The order of 2 forms of F₂N₂, by two-sided energy bounds

A. FNNF is a chain F–N–N–F with dihedral angle τ (0° is cis), with its middle bond along z, lying in the yz plane when planar. It has F–N = 1.38 Å, N–N = 1.22 Å, ∠FNN = 115° and τ = 0°. Its state is the lowest ¹A₁ in C₂v, from 3a₁² 3b₂² 4a₁² 4b₂² 5a₁² 6a₁² 1b₁² 1a₂² 5b₂² 7a₁² 6b₂² 2b₁².
B. FNNF is a chain F–N–N–F with dihedral angle τ (0° is cis), with its middle bond along z, lying in the yz plane when planar. It has F–N = 1.37 Å, N–N = 1.22 Å, ∠FNN = 106° and τ = 180°. Its state is the lowest ¹Ag in C₂h, from 3ag² 3bu² 4ag² 4bu² 5ag² 5bu² 1au² 1bg² 6ag² 6bu² 2au² 7ag².

At each geometry Ĥ is the Coulomb Hamiltonian of 24 electrons (8 more are frozen) in 14 orbitals: the highest occupied orbitals of restricted Hartree–Fock in cc-pVTZ, and the virtual combinations that complete the STO-3G space by largest overlap, less the highest 2. Its rounded integrals define a finite-basis problem, not the continuum one. Bound the energy differences, in mEh, from k Lanczos steps on each Hartree–Fock (HF) determinant. Bounds are rounded outwards. Widths are taken from the printed bounds; other table entries, intermediate steps and diagnostics use unrounded values.

As exceptions, Ritz differences, bounds on differences and percentages based on them come from bounds that are already rounded. The percentage after “at least” is rounded down.

Count each spectrum from its own HF energy (−307.695 Eh for A), so that the first Lanczos element is a₁ = 0. Later diagonal elements are a_k, and off-diagonal ones b_k. β is the second level rounded down, proved by an untimed Cholesky factorization of the whole matrix with its lowest state lifted. Percentages are the largest uncertified weights of excitations.
form | HF energy | states | second level | β | largest part of b₁² | b₁ | a₂ | b₂
A | 0 | 857 | 87% 7a₁ → 8a₁ | 359 | 19% 2b₁² → 2a₂² | 309.63 | 1645.35 | 921.56
B | −3.95212 | 857 | 57% 6bu → 7bu | 417 | 18% 2au² → 2bg² | 306.29 | 1694.83 | 956.22

The lowest Ritz value U is an upper bound, and Temple's U − σ²/(β − U) a lower one. Lehmann's, the best from the same moments, is the lowest level after adding the diagonal element that makes β an eigenvalue. Take k = 2. For B, U = 1694.83/2 − √(1694.83²/4 + 306.29²) ≈ −53.65, with the residual σ = 956.22×53.65/√(306.29² + 53.65²) = 164.98, so Temple gives −53.65 − 164.98²/470.65 ≈ −111.5. Lehmann's extra element is 417 + 956.22²/(1694.83 − 417 + 306.29²/417) = 1025.4, which gives −96.2. For A, U = 1645.35/2 − √(1645.35²/4 + 309.63²) ≈ −56.34, with the residual σ = 921.56×56.34/√(309.63² + 56.34²) = 164.98, so Temple gives −56.34 − 164.98²/415.34 ≈ −121.9. Lehmann's extra element is 359 + 921.56²/(1645.35 − 359 + 309.63²/359) = 905.7, which gives −105.3.

To enclose the difference between A and B (uncertified, 1.659), start from that of the HF energies, add a bound on the first one's correlation energy, and subtract the opposite bound on the second's. The correlation energies shown use Lehmann's bound:
k | ms | correlation, B | correlation, A | Ritz difference (no bound) | Temple | Lehmann | width/difference
1 | 2 | [−225.0, 0] | [−267.1, 0] | 4.0 | [−263.2, 229.0] | [−263.2, 229.0] | 300
2 | 5 | [−96.2, −53.6] | [−105.3, −56.3] | 1.3 | [−64.4, 59.2] | [−47.8, 43.9] | 55
3 | 7 | [−77.1, −66.2] | [−81.1, −68.7] | 1.45 | [−17.4, 18.6] | [−11.0, 12.4] | 14
4 | 10 | [−73.2, −69.4] | [−76.0, −71.7] | 1.65 | [−6.2, 9.0] | [−2.7, 5.5] | 4.9
6 | 14 | [−71.17, −70.80] | [−73.50, −73.09] | 1.66 | [1.03, 2.26] | [1.25, 2.04] | 0.48
8 | 19 | [−70.969, −70.934] | [−73.267, −73.222] | 1.66 | [1.579, 1.727] | [1.619, 1.700] | 0.049
10 | 24 | [−70.952, −70.947] | [−73.245, −73.238] | 1.66 | [1.650, 1.669] | [1.654, 1.667] | 0.0078
12 | 28 | [−70.950, −70.949] | [−73.243, −73.241] | 1.66 | [1.656, 1.663] | [1.658, 1.662] | 0.0024

Against the uncertified −70.95 and −73.24, the printed upper bounds at k = 4 are off by 1.55 and 1.54, which cancel to 0.01 in their difference. In the enclosure they add, along with Lehmann's 2.25 and 2.76, to 8.1 before its own rounding. The first row to prove that A lies above B is k = 6. Correlation within this space lowers the difference by at least 57%.

form | largest weights (uncertified) | correlation, k = 12 | above B | kJ/mol | CCSD(T), kJ/mol
A | 93% RHF and 3.0% 2b₁² → 2a₂² | [−73.243, −73.241] | [1.658, 1.662] | [4.35, 4.37] | −7.8
B | 94% RHF and 3.0% 2au² → 2bg² | [−70.950, −70.949] | 0 | 0 | 0

No other symmetry of the same spin in this space falls below these bounds. The last column, uncertified, correlates the valence electrons in all of cc-pVTZ. It reverses A and B, an effect of the small space that the bounds do not cover.